How low can the lattice energy of rigid-ion Gd₂MoO₆ be, over all crystal structures?

Ions are modelled as classical hard spheres with central point charges: Gd³⁺ of radius 1 Å, Mo⁶⁺ of radius 0.45 Å and O²⁻ of radius 1.4 Å. Two ions that don't overlap have the energy Z_i Z_j/r, with r in Å, so the unit is e²/(4πε₀ Å), about 14.4 eV. The radii only define a model, which needn't reproduce a real compound. Bound E₀, the infimum of the Ewald energy per formula unit over all periodic arrangements with the composition Gd₂MoO₆, at any density and with any cell.

Bounds are rounded outwards (lower ones down, upper ones up), and the separate crystals' energies up. Gaps come from the printed bounds, as does the final percentage saved, which is rounded up.

Onsager spreads each charge over its ion's surface. By Newton's theorem no pair energy changes, and the total with the self-energies Z²/(2R) is a nonnegative field energy. So E₀ ≥ −(18/1 + 36/0.45 + 24/1.4)/2 ≈ −(18 + 80 + 17.1429)/2 ≥ −57.6. Shells of like sign may overlap, since that only lowers their repulsion. So the cations' shells can grow by δ if the anions' shrink by δ. The best δ solves 18/(1 + δ)² + 36/(0.45 + δ)² = 24/(1.4 − δ)², and δ = 0.61 gives E₀ ≥ −(18/1.61 + 36/1.06 + 24/0.79)/2 ≈ −(11.1801 + 33.9623 + 30.3797)/2 ≥ −37.77.

The contact distances are Gd–Gd 2, Gd–Mo 1.45, Gd–O 2.4, Mo–Mo 0.9, Mo–O 1.85, O–O 2.8, and the radius ratios are 0.71 and 0.32. Each structure type (or its antitype) below has its free parameters tuned within a range and is shrunk until ions touch. Only the nearest shells are listed.
type | O around Gd | O around Mo | touching, to 0.5% | volume (Å³) | E, at most
K₂PtCl₆ | 12 at 2.88, 12 at 4.94 | 6 at 1.98, 24 at 4.58 | O–O | 135 | −26.49
The first is Fm-3m with a = 8.148, Gd at (1/4, 1/4, 1/4), Mo at (0, 0, 0), O at (0.243, 0, 0). Separate crystals, Gd₂O₃ (corundum type, −10.427) + MoO₃ (ReO₃ type, −18.089), give −28.51, which is lower.
The K₂PtCl₆ type lies 11.28 above the better smearing bound. No shells overlap in it, so all of that is field energy.

More generally, replace each pair energy by a smooth h_ij(r) that is no larger beyond contact. If the matrix of Fourier transforms ĥ_ij(k) is positive semidefinite, the sum of h over all pairs and self-pairs is a sum of squares over k, so E₀ ≥ −[2h_GdGd(0) + h_MoMo(0) + 6h_OO(0)]/2. A semidefinite program takes h_ij as a Gaussian-smoothed pair energy plus a polynomial in r² times a Gaussian, and interval arithmetic verifies it. Its dual is the relaxed optimum, a set of neighbour shells (uncertified, and counted only above 0.02 neighbours) that no crystal need have. Gaps are relative to the best lattice energy found.
method | O touching Gd | O touching Mo | h_GdGd(0), h_MoMo(0), h_OO(0) | lower bound | gap | seconds (per Gaussian width)
ionic radii | – | – | 9.000, 80.000, 2.857 | −57.6 | 102% | –
shifted radii | – | – | 5.5901, 33.9623, 5.0633 | −37.77 | 32% | –
degree 3 | 0 | 12.2 | 4.800, 25.781, 4.927 | −32.48 | 14% | 1.6
degree 7 | 3.87 | 8.64 | 4.424, 24.227, 4.909 | −31.27 | 9.7% | 1.7
degree 15 | 3.98 | 8.49 | 4.410, 24.173, 4.901 | −31.20 | 9.4% | 3.9
degree 23 | 3.98 | 8.49 | 4.410, 24.175, 4.900 | −31.20 | 9.4% | 9.5
So −31.20 ≤ E₀ ≤ −28.51.

nearest shells | relaxed optimum | K₂PtCl₆ type
Gd around Gd | 4.3 at 4.44, 1.79 at 5.37 | 6 at 4.07, 12 at 5.76
Mo around Gd | 2.8 at 3.91, 3.1 at 6.09 | 4 at 3.53, 12 at 6.76
O around Gd | 3.98 at 2.40, 10.7 at 4.27 | 12 at 2.88, 12 at 4.94
Mo around Mo | 8.33 at 3.38, 3.83 at 4.13 | 12 at 5.76, 6 at 8.15
O around Mo | 8.49 at 1.85, 30.4 at 3.71 | 6 at 1.98, 24 at 4.58
O around O | 12.3 at 2.80, 12.2 at 4.26 | 4 at 2.80, 4 at 2.96
Without the hard cores between like charges, the bound falls to −33.87, and the optimum has O–O pairs at 2.09.

So forming Gd₂MoO₆ from the separate crystals above can save at most 9.5% of their lattice energy.